Weighted clusters for a compass-type model on the J₁–J₂ simple cubic lattice, K = (1, 0.4)

Spins 1/2 with Pauli matrices σ = (X, Y, Z) sit on the infinite J₁–J₂ simple cubic lattice. Its 3D cell has two sites (A1, A2), and A2(0,1,0) is A2 shifted by (0,1,0) cells. Each cell's 18 bonds form two symmetry classes:
class 1, K₁ = 1: x-bonds A1–A2, A1–A2(0,1,0), A1–A2(0,0,−1), A1–A2(−1,1,0), A1–A2(−1,0,−1), A1–A2(−1,1,−1) (first neighbours, making a connected net)
class 2, K₂ = 0.4: y-bonds A1–A1(1,0,0), A1–A1(0,1,0), A1–A1(0,0,1), A1–A1(1,−1,0), A1–A1(1,0,1), A1–A1(0,1,1); z-bonds A2–A2(1,0,0), A2–A2(0,1,0), A2–A2(0,0,1), A2–A2(1,−1,0), A2–A2(1,0,1), A2–A2(0,1,1) (second neighbours, making separate nets)
H = Σ K σᵞᵢσᵞⱼ counts each bond once. Here γ is the bond's own axis. Bound the ground-state energy per site, e.

Bounds are rounded outwards (lower ones down, upper ones up), and a tiny safety margin can shift even round values. Unless stated otherwise, gaps and percentages come from the printed numbers.

Let k₁, k₂ be the means of ⟨σᵞσᵞ⟩ over each class. Then e = 3k₁ + 2.4 k₂. A symmetry that permutes the bonds' axes permutes X, Y and Z with them, by a rotation that includes time reversal if the permutation is odd. A site's half of its bonds splits by axis into anticommuting sums, with norms (3, 2.4) at A1. Their squares add, so e ≥ −√(3² + 2.4²) ≥ −3.8419.

Any state bounds e from above. These repeat a unit along the given cell vectors, perhaps with commuting or disjoint gates on top, so that interval arithmetic can evaluate them on the infinite lattice.
optimized unit | repeated by | e ≤
two unentangled spins | (1,0,0) (0,1,0) (0,0,1) | −3 + 10⁻⁶
two spins with 18 commuting gates exp(−iθSᶻSᶻ), one a bond, in local axes | (1,0,0) (0,1,0) (0,0,1) | −3.0352
one 16-site cluster | (2,−1,0) (1,0,2) (0,2,0) | −3.0124
one 16-site cluster joined by four 4-site gates | (2,0,0) (1,0,2) (1,−2,0) | −3.0171

For Anderson's cluster bound, spread one cell's total couplings, 6 for k₁ and 4.8 for k₂, over the matching terms in a cluster, to make an operator W. Averaged over its symmetry copies, ⟨W⟩ = 2e in the ground state, so e ≥ λ/2 for its lowest eigenvalue λ. The weights can be tuned, and other terms added with weights that cancel over equivalent places, since neither changes that average. These are six of 50 clusters tried with tuned weights, each the best trade-off of bound and simplicity in its size range, except III, picked as a weaker contrast:
I, a tetrahedron with one of its 37 neighbours: A1, A2, A1(0,−1,0), A1(0,0,1), A1(−1,0,0)
II, a tetrahedron with three of its 37 neighbours: A1, A2, A1(0,−1,0), A1(0,0,1), A2(−1,0,0), A2(−1,1,0), A2(−1,0,−1)
III, A1 with six of its 18 neighbours: A1, A2, A2(0,1,0), A2(0,0,−1), A2(−1,1,0), A2(−1,0,−1), A2(−1,1,−1)
IV, a class-2 tetrahedron with four of its 40 neighbours: A1, A1(1,0,0), A1(0,1,0), A1(0,0,−1), A2(0,1,0), A2(0,0,−1), A2(0,1,−1), A2(−1,1,−1)
V, a tetrahedron with seven of its 37 neighbours: A1, A2, A1(0,−1,0), A1(0,0,1), A1(−1,0,0), A2(−1,0,0), A2(−1,1,0), A2(−1,0,−1), A1(1,−1,0), A1(1,0,1), A1(1,−1,1)
VI, A1 with 13 of its 18 neighbours: A1, A2(−1,1,−1), A2(0,1,0), A2(0,0,−1), A2(−1,1,0), A2(−1,0,−1), A1(0,1,0), A1(0,0,−1), A1(−1,1,0), A1(−1,0,−1), A1(1,0,0), A1(−1,0,0), A1(0,1,1), A1(0,−1,−1)

The table has certified lower bounds on e, with the number of free weights in brackets. The gap is from a row's best bound to the best trial state's energy, relative to that energy's magnitude, 3.0352.
cluster | sites | bonds by class | equal weights | tuned weights | added pair terms | added four-site terms | gap | seconds
I | 5 | 3+6 | −3.2205 | −3.2064 (1) | −3.2064 (5) | −3.2064 (8) | 5.6% | 0.1
II | 7 | 9+9 | −3.1538 | −3.1529 (3) | −3.1317 (11) | −3.1317 (106) | 3.2% | 0.5
III | 7 | 6+12 | −3.1858 | none free | −3.1858 (1) | none free | 5.0% | 0.3
IV | 8 | 12+12 | −3.1317 | none free | none free | none free | 3.2% | 0.2
V | 11 | 15+21 | −3.1253 | −3.1029 (8) | −3.0767 (33) | not run | 1.4% | 9
VI | 14 | 21+28 | −3.1092 | −3.0799 (9) | −3.0549 (42) | not run | 0.65% | 42
On VI, tuned weights close 40% of the gap from −3.1092 and added pair terms 34%.

Number the sites of V from 1 to 11. Each row's terms share its weight evenly.
for | terms | equal weight | mean in a ground state of that W | tuned weight
k₁ | 1–2, 2–3, 2–4 | 1.2 | −0.971 | 2.13
k₁ | 1–7, 1–8, 3–6, 3–8, 4–6, 4–7 | 2.4 | −0.968 | 3.47
k₁ | 2–9, 2–10, 2–11 | 1.2 | −0.941 | 0.12
k₁ | 5–6, 5–7, 5–8 | 1.2 | −0.981 | 0.28
k₂ | 1–3, 1–4, 3–4 | 24/35 | −0.070 | 1.17
k₂ | 1–5, 3–5, 4–5 | 24/35 | −0.076 | 0.66
k₂ | 1–9, 1–10, 3–9, 3–11, 4–10, 4–11 | 48/35 | −0.107 | 1.05
k₂ | 2–6, 2–7, 2–8 | 24/35 | −0.052 | 1.06
k₂ | 6–7, 6–8, 7–8 | 24/35 | −0.078 | 0.81
k₂ | 9–10, 9–11, 10–11 | 24/35 | −0.176 | 0.05
Equal weights let k₂ be −0.176 on 9–10 but −0.052 on the equivalent 2–6. Tuning gives these two terms the weights 0.017 and 0.35, and both means become −0.080 in a mixture of the tuned W's lowest states. With these rounded weights, interval Cholesky factorization proves W ≥ −6.2057, so e ≥ −3.1029.

That optimum still tells apart operators that the lattice makes equivalent. Added terms equalize the sets (a) and (b) in turn, each the best of up to four tried, using ten of the 25 further free weights.
set | added terms | mean just before its turn | weight
(a) | X₁X₄, X₁X₃, X₃X₄ | 0.971 | −1.59
(a) | X₁X₅, X₃X₅, X₄X₅ | 0.970 | −0.32
(a) | X₁X₉, X₁X₁₀, X₃X₉, X₃X₁₁, X₄X₁₀, X₄X₁₁ | 0.970 | −1.07
(a) | X₂X₆, X₂X₇, X₂X₈ | 0.985 | 2.04
(a) | X₆X₇, X₆X₈, X₇X₈ | 0.985 | 0.91
(a) | X₉X₁₀, X₉X₁₁, X₁₀X₁₁ | 0.973 | 0.03
(b) | Z₁Z₄, Z₁Z₃, Z₃Z₄ | 0.080 | 3.24
(b) | Z₁Z₅, Z₃Z₅, Z₄Z₅ | 0.070 | 0.72
(b) | Z₁Z₉, Z₁Z₁₀, Z₃Z₉, Z₃Z₁₁, Z₄Z₁₀, Z₄Z₁₁ | 0.071 | −3.89
(b) | Y₂Y₆, Y₂Y₇, Y₂Y₈ | 0.073 | −0.13
(b) | Y₆Y₇, Y₆Y₈, Y₇Y₈ | 0.076 | −0.05
(b) | Z₉Z₁₀, Z₉Z₁₁, Z₁₀Z₁₁ | 0.078 | 0.11
The ten earlier weights are now 2.21, 4.02, −0.14, −0.09, 4.95, 2.02, −2.43, 0.13, 0.06, 0.07. With this rounding, W ≥ −6.1559, so e ≥ −3.0780, a gain of 0.0249. With unrounded weights, the two steps bring 69% and 31% of the gain. The table's −3.0767 comes from a separate certificate, with all 33 free weights tuned to seven decimals.

The best lower bound is the table's entry for VI with added pair terms, whose certificate isn't printed. So −3.0549 ≤ e ≤ −3.0352, which is 0.0352 to 0.0549 below the unentangled state's −3.
uncertified mean | optimum of cluster VI | best trial state | difference × coefficient in e
k₁ | −0.9819 | −0.9896 | −0.0231
k₂ | −0.0455 | −0.0276 | 0.0430
The last column adds up to 0.0199, which differs from cluster VI's gap of 0.0197 owing to rounding.

Retuning cluster V, without added terms, at other values of K₂ gives these bounds, beside its uncertified means:
K₂ | e ≥ | k₁ | k₂
−0.2 | −3.0352 | −0.99 | 0.06
0 | −3.0001 | −1.00 | 0.00
0.2 | −3.0276 | −0.99 | −0.04
0.6 | −3.2172 | −0.94 | −0.11
0.8 | −3.3646 | −0.90 | −0.14
1.2 | −3.7439 | −0.82 | −0.18
Used as a trial state at another K₂, the original ground state has energy e + (6k₂)(K₂ − 0.4), which can't be below that row's bound. Since e ≤ −3.0352, K₂ = 0.8 gives k₂ ≥ (−3.3646 + 3.0352)/2.4 ≥ −0.138 and K₂ = 0 gives k₂ ≤ (−3.0001 + 3.0352)/(−2.4) ≤ −0.014.